Checking a proposed bound for the XY model in a field on a triangle

Each site has a spin ½ with Pauli matrices X, Y, Z, and a string is a product of these. A bound on the lowest eigenvalue E₀ is claimed by adding the numbered lines. Is the proof sound, and is the claim true?
  (a) H = −2X₁X₂ − 3X₁X₃ − 3X₂X₃ − 2Y₁Y₂ − 2Y₁Y₃ − 3Y₂Y₃ − 4Z₁ − 4Z₂ − 2Z₃
    (1) −2X₁X₂ − 3X₁X₃ − 3X₂X₃ ≥ −4, as the strings commute, and their product keeps the three terms from all being negative
    (2) −4Z₁ − 2Y₁Y₂ ≥ −2√5, as these anticommute
    (3) −4Z₂ − 3Y₂Y₃ ≥ −5, as these anticommute
    (4) −2Z₃ − 2Y₁Y₃ ≥ −2√2, as these anticommute
    Claim: E₀ ≥ −9 − 2√2 − 2√5
  (b) H = −3X₁X₂ − 3X₁X₃ − 3X₂X₃ − Y₁Y₂ − Y₁Y₃ − Y₂Y₃ − 4Z₁ − 4Z₂ − 4Z₃
    (1) −4Z₁ − 3X₁X₂ − Y₁Y₃ ≥ −√26, as these anticommute
    (2) −4Z₂ − Y₁Y₂ − 3X₂X₃ ≥ −4, as when one string is ±1 the rest have mean 0
    (3) −3X₁X₃ − 4Z₃ − Y₂Y₃ ≥ −4, as when one string is ±1 the rest have mean 0
    Claim: E₀ ≥ −8 − √26
  (c) H = −3X₁X₂ − 3X₁X₃ − 3X₂X₃ − 2Y₁Y₂ − 2Y₁Y₃ − 2Y₂Y₃ − 2Z₁ − 2Z₂ − 2Z₃
    (1) −2Y₁Y₂ − 2Y₁Y₃ − 2Y₂Y₃ ≥ −2, as one term is frustrated
    (2) −2Z₁ − 3X₁X₂ ≥ −√13, as these anticommute
    (3) −2Z₂ − 3X₂X₃ ≥ −√13, as these anticommute
    (4) −3X₁X₃ − 2Z₃ ≥ −√13, as these anticommute
    Claim: E₀ ≥ −2 − 3√13

Proved bounds are rounded outwards (lower ones down, upper ones up). Percentages come from the rounded numbers as printed.

(a) Line by line:
(1) (−X₁X₂)(−X₁X₃) = X₂X₃, so when the first two terms are negative the third is negative too. The least value is −8, not −4.
(2) (−4Z₁ − 2Y₁Y₂)² = 20, so the minimum is −2√5.
(3) (−4Z₂ − 3Y₂Y₃)² = 25, so the minimum is −5.
(4) (−2Z₃ − 2Y₁Y₃)² = 8, so the minimum is −2√2.
The left sides add up to H. With line (1) corrected, the argument proves only E₀ ≥ −8 − 2√5 − 5 − 2√2 = −13 − 2√2 − 2√5 ≥ −20.3006, against the claimed −9 − 2√2 − 2√5 ≈ −16.3006.

For an upper bound, take the state (unnormalized, with Z = 1 on ↑):
  3|↑↑↓⟩ + 2|↑↓↑⟩ + 2|↓↑↑⟩ on sites 1, 2 and 3, with ⟨Z₁⟩ = ⟨Z₂⟩ = 9/17, ⟨Z₃⟩ = −1/17, ⟨X₁X₂⟩ = ⟨Y₁Y₂⟩ = 8/17, ⟨X₁X₃⟩ = ⟨Y₁Y₃⟩ = ⟨X₂X₃⟩ = ⟨Y₂Y₃⟩ = 12/17
This gives ⟨H⟩ = −2·(8/17) − 3·(12/17) − 3·(12/17) − 2·(8/17) − 2·(12/17) − 3·(12/17) − 4·(9/17) − 4·(9/17) − 2·(−1/17) = −234/17 ≤ −13.7647. That does not contradict the claim.

On any set of mutually anticommuting strings P, Σ⟨P⟩² ≤ 1, because the operator Σ⟨P⟩P has the mean Σ⟨P⟩² and squares to that same number. These inequalities can be added with weights. The weighted sets
  7 × {X₁X₃, Y₁Y₂, Z₁}
  1 × {X₂X₃, Y₁Y₂, Z₂}
  5 × {X₂X₃, Y₁Y₃, Z₃}
  7 × {X₁X₂, Y₂Y₃, Z₂}
add up to 7⟨X₁X₂⟩² + 7⟨X₁X₃⟩² + 6⟨X₂X₃⟩² + 8⟨Y₁Y₂⟩² + 5⟨Y₁Y₃⟩² + 7⟨Y₂Y₃⟩² + 7⟨Z₁⟩² + 8⟨Z₂⟩² + 5⟨Z₃⟩² ≤ 20. By Cauchy–Schwarz, with each squared coupling divided by its coefficient in that sum,
  ⟨H⟩² ≤ 20·(4/7 + 9/7 + 9/6 + 4/8 + 4/5 + 9/7 + 16/7 + 16/8 + 4/5) = 1544/7,
so E₀ ≥ −14.8517. The claim is true, though its proof was not sound.

Hence −14.8517 ≤ E₀ ≤ −13.7647, a gap of 7.9% of the trial energy's depth below the spectrum's mean (at 0). Numerically (uncertified) E₀ ≈ −13.8055, so the lower bound has 96% of the slack.

(b) Line by line:
(1) (−4Z₁ − 3X₁X₂ − Y₁Y₃)² = 26, so the minimum is −√26.
(2) (−4Z₂ − Y₁Y₂ − 3X₂X₃)² = 26, so the minimum is −√26, not −4. It is reached where no one string is ±1.
(3) (−3X₁X₃ − 4Z₃ − Y₂Y₃)² = 26, so the minimum is −√26, not −4. It is reached where no one string is ±1.
The left sides add up to H. With lines (2) and (3) corrected, the argument proves only E₀ ≥ −√26 − √26 − √26 = −3√26 ≥ −15.2971, against the claimed −8 − √26 ≈ −13.0990.

For an upper bound, take the state:
  5|↑↑↑⟩ + |↑↓↓⟩ + |↓↑↓⟩ + |↓↓↑⟩ on sites 1, 2 and 3, with ⟨Z₁⟩ = ⟨Z₂⟩ = ⟨Z₃⟩ = 6/7, ⟨X₁X₂⟩ = ⟨X₁X₃⟩ = ⟨X₂X₃⟩ = 3/7, ⟨Y₁Y₂⟩ = ⟨Y₁Y₃⟩ = ⟨Y₂Y₃⟩ = −2/7
This gives ⟨H⟩ = −3·(3/7) − 3·(3/7) − 3·(3/7) + 2/7 + 2/7 + 2/7 − 4·(6/7) − 4·(6/7) − 4·(6/7) = −93/7 ≤ −13.2857. That is below the claimed bound, so the claim is false.

Hence −15.2971 ≤ E₀ ≤ −13.2857, a gap of 15% of the trial energy's depth below the spectrum's mean (at 0). Numerically E₀ ≈ −13.2915, so the lower bound has over 99% of the slack.

(c) Line by line:
(1) (−Y₁Y₂)(−Y₁Y₃) = Y₂Y₃, so when the first two terms are negative the third is negative too. The least value is −6, not −2.
(2) (−2Z₁ − 3X₁X₂)² = 13, so the minimum is −√13.
(3) (−2Z₂ − 3X₂X₃)² = 13, so the minimum is −√13.
(4) (−3X₁X₃ − 2Z₃)² = 13, so the minimum is −√13.
The left sides add up to H. With line (1) corrected, the argument proves only E₀ ≥ −6 − √13 − √13 − √13 = −6 − 3√13 ≥ −16.8167, against the claimed −2 − 3√13 ≈ −12.8167.

For an upper bound, take the state:
  5|↑↑↓⟩ + 5|↑↓↑⟩ + 5|↓↑↑⟩ + |↓↓↓⟩ on sites 1, 2 and 3, with ⟨Z₁⟩ = ⟨Z₂⟩ = ⟨Z₃⟩ = 6/19, ⟨X₁X₂⟩ = ⟨X₁X₃⟩ = ⟨X₂X₃⟩ = 15/19, ⟨Y₁Y₂⟩ = ⟨Y₁Y₃⟩ = ⟨Y₂Y₃⟩ = 10/19
This gives ⟨H⟩ = −3·(15/19) − 3·(15/19) − 3·(15/19) − 2·(10/19) − 2·(10/19) − 2·(10/19) − 2·(6/19) − 2·(6/19) − 2·(6/19) = −231/19 ≤ −12.1578. That does not contradict the claim.

The weighted sets
  1 × {X₁X₃, Y₁Y₂, Z₁}
  1 × {X₂X₃, Y₁Y₃, Z₃}
  1 × {X₁X₂, Y₂Y₃, Z₂}
add up to ⟨X₁X₂⟩² + ⟨X₁X₃⟩² + ⟨X₂X₃⟩² + ⟨Y₁Y₂⟩² + ⟨Y₁Y₃⟩² + ⟨Y₂Y₃⟩² + ⟨Z₁⟩² + ⟨Z₂⟩² + ⟨Z₃⟩² ≤ 3. By Cauchy–Schwarz,
  ⟨H⟩² ≤ 3·(9 + 9 + 9 + 4 + 4 + 4 + 4 + 4 + 4) = 153,
so E₀ ≥ −3√17 ≥ −12.3694. The claim is true, though its proof was not sound.

Hence −12.3694 ≤ E₀ ≤ −12.1578, a gap of 1.7% of the trial energy's depth below the spectrum's mean (at 0). Numerically E₀ ≈ −12.1652, so the lower bound has 97% of the slack.